Anticommutators of three-fermion operators for the Hubbard model on a tree of eight sites

The number of electrons is free. H is the hopping below for each spin, plus U(n↑ − ½)(n↓ − ½) on each site. Enclose the lowest eigenvalue E₀ for
  (a) the hopping (−c₁†c₂ − c₂†c₃ − 3c₂†c₄ − c₄†c₅ − c₄†c₆ − 2c₅†c₇ − 2c₆†c₈ + h.c.), with U = 16
  (b) the hopping (−4c₁†c₂ − 4c₂†c₃ − 3c₂†c₄ − 3c₄†c₅ − 3c₄†c₆ − c₅†c₇ − c₆†c₈ + h.c.), with U = 24, 16, 24, 16, 16, 16, 16, 16 site by site
  (c) the hopping (−3c₁†c₂ − 3c₂†c₃ − 3c₂†c₄ − 2c₄†c₅ − 2c₄†c₆ − 2c₅†c₇ − 2c₆†c₈ + h.c.), with U = 8
  (d) the hopping (−2c₁†c₂ − 2c₂†c₃ − 2c₂†c₄ − 2c₄†c₅ − 2c₄†c₆ − 3c₅†c₇ − 3c₆†c₈ + h.c.), with U = 8

Bounds are rounded outwards (lower ones down, upper ones up). Percentages come from the rounded numbers as printed.

(a) For the annihilator χ of one site and spin, let ζ = 2n − 1 for the opposite spin there. Let η be (U/8)ζχ plus each neighbour's annihilator times a share of that bond's hopping. Then η†η + ηη† is the number r², the sum of the squared coefficients. With A = rχ + η and B = rχ − η, A†A + BB† = 2r(r + K), where K is the site's shares of the bonds plus half its interaction. So K ≥ −r. Take
  at c₁, η = 2ζc₁ − (1/2)c₂, r² = 4 + 1/4 = 17/4
  at c₂, η = 2ζc₂ − (1/2)c₁ − (1/2)c₃ − (3/2)c₄, r² = 4 + 1/4 + 1/4 + 9/4 = 27/4
  at c₃, η = 2ζc₃ − (1/2)c₂, r² = 4 + 1/4 = 17/4
  at c₄, η = 2ζc₄ − (3/2)c₂ − (1/2)c₅ − (1/2)c₆, r² = 4 + 9/4 + 1/4 + 1/4 = 27/4
  at c₅, η = 2ζc₅ − (1/2)c₄ − c₇, r² = 4 + 1/4 + 1 = 21/4
  at c₆, η = 2ζc₆ − (1/2)c₄ − c₈, r² = 4 + 1/4 + 1 = 21/4
  at c₇, η = 2ζc₇ − c₅, r² = 4 + 1 = 5
  at c₈, η = 2ζc₈ − c₆, r² = 4 + 1 = 5
Each bond's two shares add up to its hopping, so H is the sum of the K over sites and spins, and E₀ ≥ −2(√17/2 + 3√3/2 + √17/2 + 3√3/2 + √21/2 + √21/2 + √5 + √5) = −6√3 − 4√5 − 2√17 − 2√21 ≥ −36.7480.

For an upper bound, use a product of dimers, between which hopping has mean 0. A dimer with hopping t and repulsions U and U′ has the ground-state energy −√(4t² + (U + U′)²/16), and a lone electron has −U/4. Take the dimers 2–4, 5–7 and 6–8, and one electron on each remaining site. Then E₀ ≤ −√(36 + 64) − √(16 + 64) − √(16 + 64) − 4 − 4 = −18 − 8√5 ≤ −35.8885.

Hence −36.7480 ≤ E₀ ≤ −35.8885, a gap of 22% of the trial energy's depth below the level of separate atoms (at −32).

(b) Take
  at c₁, η = 3ζc₁ − 2c₂, r² = 9 + 4 = 13
  at c₂, η = 2ζc₂ − 2c₁ − 2c₃ − (3/2)c₄, r² = 4 + 4 + 4 + 9/4 = 57/4
  at c₃, η = 3ζc₃ − 2c₂, r² = 9 + 4 = 13
  at c₄, η = 2ζc₄ − (3/2)c₂ − 2c₅ − 2c₆, r² = 4 + 9/4 + 4 + 4 = 57/4
  at c₅, η = 2ζc₅ − c₄ − (1/2)c₇, r² = 4 + 1 + 1/4 = 21/4
  at c₆, η = 2ζc₆ − c₄ − (1/2)c₈, r² = 4 + 1 + 1/4 = 21/4
  at c₇, η = 2ζc₇ − (1/2)c₅, r² = 4 + 1/4 = 17/4
  at c₈, η = 2ζc₈ − (1/2)c₆, r² = 4 + 1/4 = 17/4
So E₀ ≥ −2(√13 + √57/2 + √13 + √57/2 + √21/2 + √21/2 + √17/2 + √17/2) = −4√13 − 2√17 − 2√21 − 2√57 ≥ −46.9333.

Take the dimers 2–3, 4–6 and 5–7, and one electron on each remaining site. Then E₀ ≤ −√(64 + 100) − √(36 + 64) − √(4 + 64) − 6 − 4 = −20 − 2√17 − 2√41 ≤ −41.0524.

Hence −46.9333 ≤ E₀ ≤ −41.0524, a gap of 116% of the trial energy's depth below the level of separate atoms (at −36).

(c) Take
  at c₁, η = ζc₁ − (1/2)c₂, r² = 1 + 1/4 = 5/4
  at c₂, η = ζc₂ − (5/2)c₁ − (5/2)c₃ − 2c₄, r² = 1 + 25/4 + 25/4 + 4 = 35/2
  at c₃, η = ζc₃ − (1/2)c₂, r² = 1 + 1/4 = 5/4
  at c₄, η = ζc₄ − c₂ − c₅ − c₆, r² = 1 + 1 + 1 + 1 = 4
  at c₅, η = ζc₅ − c₄ − c₇, r² = 1 + 1 + 1 = 3
  at c₆, η = ζc₆ − c₄ − c₈, r² = 1 + 1 + 1 = 3
  at c₇, η = ζc₇ − c₅, r² = 1 + 1 = 2
  at c₈, η = ζc₈ − c₆, r² = 1 + 1 = 2
So E₀ ≥ −2(√5/2 + √70/2 + √5/2 + 2 + √3 + √3 + √2 + √2) = −4 − 4√2 − 4√3 − 2√5 − √70 ≥ −29.4238.

Take the dimers 2–3, 4–5 and 6–8, and one electron on each remaining site. Then E₀ ≤ −√(36 + 16) − √(16 + 16) − √(16 + 16) − 2 − 2 = −4 − 8√2 − 2√13 ≤ −22.5248.

Hence −29.4238 ≤ E₀ ≤ −22.5248, a gap of 106% of the trial energy's depth below the level of separate atoms (at −16).

(d) Take
  at c₁, η = ζc₁ − (1/2)c₂, r² = 1 + 1/4 = 5/4
  at c₂, η = ζc₂ − (3/2)c₁ − (3/2)c₃ − c₄, r² = 1 + 9/4 + 9/4 + 1 = 13/2
  at c₃, η = ζc₃ − (1/2)c₂, r² = 1 + 1/4 = 5/4
  at c₄, η = ζc₄ − c₂ − c₅ − c₆, r² = 1 + 1 + 1 + 1 = 4
  at c₅, η = ζc₅ − c₄ − 2c₇, r² = 1 + 1 + 4 = 6
  at c₆, η = ζc₆ − c₄ − 2c₈, r² = 1 + 1 + 4 = 6
  at c₇, η = ζc₇ − c₅, r² = 1 + 1 = 2
  at c₈, η = ζc₈ − c₆, r² = 1 + 1 = 2
So E₀ ≥ −2(√5/2 + √26/2 + √5/2 + 2 + √6 + √6 + √2 + √2) = −4 − 4√2 − 2√5 − 4√6 − √26 ≥ −29.0260.

Take the dimers 1–2, 5–7 and 6–8, and one electron on each remaining site. Then E₀ ≤ −√(16 + 16) − √(36 + 16) − √(36 + 16) − 2 − 2 = −4 − 4√2 − 4√13 ≤ −24.0790.

Hence −29.0260 ≤ E₀ ≤ −24.0790, a gap of 61% of the trial energy's depth below the level of separate atoms (at −16).